The lowest energy per electron in the attractive Hubbard model on a two-dimensional net with four-rings, 8-rings and four sites per cell

Spin-½ electrons move on an infinite two-dimensional lattice with sites A, B, C and D in each cell. Each cell's bonds, with the far end's cell offset in brackets, are of two types:
  α: A–C, A–D, B–C, B–D
  β: B–A(0,1), A–B(1,1)
Coordination numbers are 4 for A and B, and 2 for C and D.

  H = −Σ_bonds t T_ij + Σ_sites U d_i,

with T_ij = Σ_σ (c†_iσ c_jσ + h.c.), n_i = n_i↑ + n_i↓ and d_i = n_i↑ n_i↓. Here t = 1 and U = −6. What is the least x = x_c for which H + xN ≥ 0 at every electron number N? Then −x_c is the infimum of the energy per electron.

Bounds are rounded outwards (lower ones down, upper ones up), and Lanczos's values of Δ up; a tiny safety margin can shift even round values. Percentages come from the printed bounds.

A lower bound on x_c. A pair of energy Δ shows that x_c ≥ −Δ/2. At wave vector k the one-electron levels solve ε⁴ − (6 + 2 cos(k₁ + 2k₂))ε² + (4 cos k₂ + 4 cos(k₁ + k₂))ε = 0. Apply 2 c†_A↑ c†_A↓ + 2 c†_B↑ c†_B↓ + c†_C↑ c†_C↓ + c†_D↑ c†_D↓, summed over the cells R with phase exp(ik·R) at k = (0, 0), to the empty lattice. Lanczos's recursion from this state has the diagonal elements −6, 0, −4/169, ≈−0.035403, ≈−0.070064 and squared couplings 13.6, 1014/85, ≈8.2787, ≈15.124. Numbers marked ≈ are rounded from exact fractions, which the later steps use. Two vectors give Δ = −3 − √(9 + 13.6) ≤ −7.7539, and further ones −8.0660, −8.1157 and −8.1336.
A larger basis has every configuration, up to translation, that H reaches in a few steps from a pair within one site. With 138 of them, the lowest Δ is about −8.135 at k = (0, 0), −7.707 at (0, π/2), −7.843 at (0, π), −7.870 at (2π/3, −2π/3), −7.950 at (2π/3, 2π/3), −7.706 at (π, 0) and −8.025 at (π, π/2). At k = (0, 0) the proved bounds are:
steps | configurations | x_c is at least
1 | 16 | 3.8799
2 | 40 | 4.0345
3 | 84 | 4.0594
4 | 138 | 4.0675
6 | 298 | 4.0692
9 | 640 | 4.0693
Going on to 778 configurations adds nothing at this precision.
One electron at k = (0, 0) has energy at most −3.2360, so x_c ≥ 3.236, which is no better.

An upper bound. Spread the terms of one cell of H + xN over equivalent places in a cluster operator h, or in several (I, II, …). The whole is then a positive sum of symmetric copies of these, so if the empty state is lowest in each, it is an exact ground state. The table has the least x for which this was proved, with each type of term's total shared equally and with the shares optimized. In equal sharing, each of several clusters counts once for every symmetric copy that it has per cell. The equivalent sites are A ~ B and C ~ D. Sites are named by position, so B10 is site B of cell (1,0).
row | sites | bonds | equal weights | optimized | excess over 4.0693 | seconds
(a) | A00 C00; A00 B11 | 1α; 1β | 5.773 | 5.001 | 23% | <0.1
(b) | A00 C00 B11 | 1α 1β | 5.094 | 4.742 | 17% | <0.1
(c) | A00 C00 D00 B11 | 2α 1β | 4.939 | 4.646 | 14% | <0.1
(d) | A00 B00 C00 A01 | 2α 1β | 5.176 | 4.561 | 12% | 0.1
(e) | A00 B00 C00 D00 A01 | 4α 1β | 5.140 | 4.503 | 11% | 0.2
(f) | A00 A11 B11 C11 D11 A12 | 4α 2β | 5.024 | 4.325 | 6.3% | 0.4
(g) | A00 B00 C00 D00 A01 C01 D01 | 6α 1β | 5.227 | 4.448 | 9.3% | 2
(h) | A00 B10 A11 B11 C11 D11 A12 | 4α 3β | 4.965 | 4.300 | 5.7% | 2
(i) | A00 B00 C00 D00 A01 B01 C01 D01 | 8α 1β | 6.040 | 4.427 | 8.8% | 6
(j) | A00 B10 A11 B11 C11 D11 A12 B22 | 4α 4β | 5.162 | 4.258 | 4.6% | 3

Row (a), with sites numbered from 1 as listed, has bonds α 12 in I and β 12 in II. At x = 5.01, take
  h on I = −4 T_12 − 12 d_2 + 2.01 n_1 + 10.02 n_2.
  h on II = −2 T_12 − 12(d_1 + d_2)/2 + 8.01(n_1 + n_2)/2.
With 1, 2, … electrons the lowest levels are all positive: about 0.35, 0.03, 7.58, 12.06 on I; 2.01, 0.01, 4.02, 4.02 on II. So x_c ≤ 5.01. The table's 5.001 has a separate certificate, not shown, with less rounded coefficients.

Row (b) has bonds α 12, β 13. At x = 4.75, take
  h = −4 T_12 − 2 T_13 − 13.057 d_1 + 1.057 d_3 − 12 d_2 + 8.939 n_1 + 0.561 n_3 + 9.5 n_2.
The levels are all positive: about 0.009, 0.02, 1.74, 3.62, 11.31, 14.00. So x_c ≤ 4.75. The table's 4.742 has a separate certificate.

Row (e) has bonds α 13 14 23 24, β 25. At x = 4.51, take
  h = −1.19(T_13 + T_14)/2 − 2.81(T_23 + T_24)/2 − 2 T_25 + 0.203 d_1 − 9.695 d_2 − 2.508 d_5 − 12(d_3 + d_4)/2 + 0.197 n_1 + 6.53 n_2 + 2.293 n_5 + 9.02(n_3 + n_4)/2.
The levels are all positive: about 0.005, 0.01, 0.13, 0.36, 2.70, 3.29, 5.54, 6.28, 10.75, 12.08. So x_c ≤ 4.51. The table's 4.503 has a separate certificate.

Row (f) has bonds α 24 25 34 35, β 13 36. At x = 4.33, take
  h = −0.992(T_24 + T_25)/2 − 3.008(T_34 + T_35)/2 − 2(T_13 + T_36)/2 − 2.631(d_1 + d_6)/2 + 0.226 d_2 − 9.595 d_3 − 12(d_4 + d_5)/2 + 2.119(n_1 + n_6)/2 + 0.151 n_2 + 6.39 n_3 + 8.66(n_4 + n_5)/2.
The levels are all positive: about 0.003, 0.006, 0.10, 0.33, 0.77, 0.99, 2.51, 3.01, 4.95, 5.51, 9.68, 10.64. So x_c ≤ 4.33. The table's 4.325 has a separate certificate.

Row (j) is best, and equal weights reach only 4.939. Result: 4.0693 ≤ x_c ≤ 4.258. So no larger complex can lie more than 0.1887 per electron below the best of the trial states. The upper bound comes from row (j), by a separate certificate that is not shown.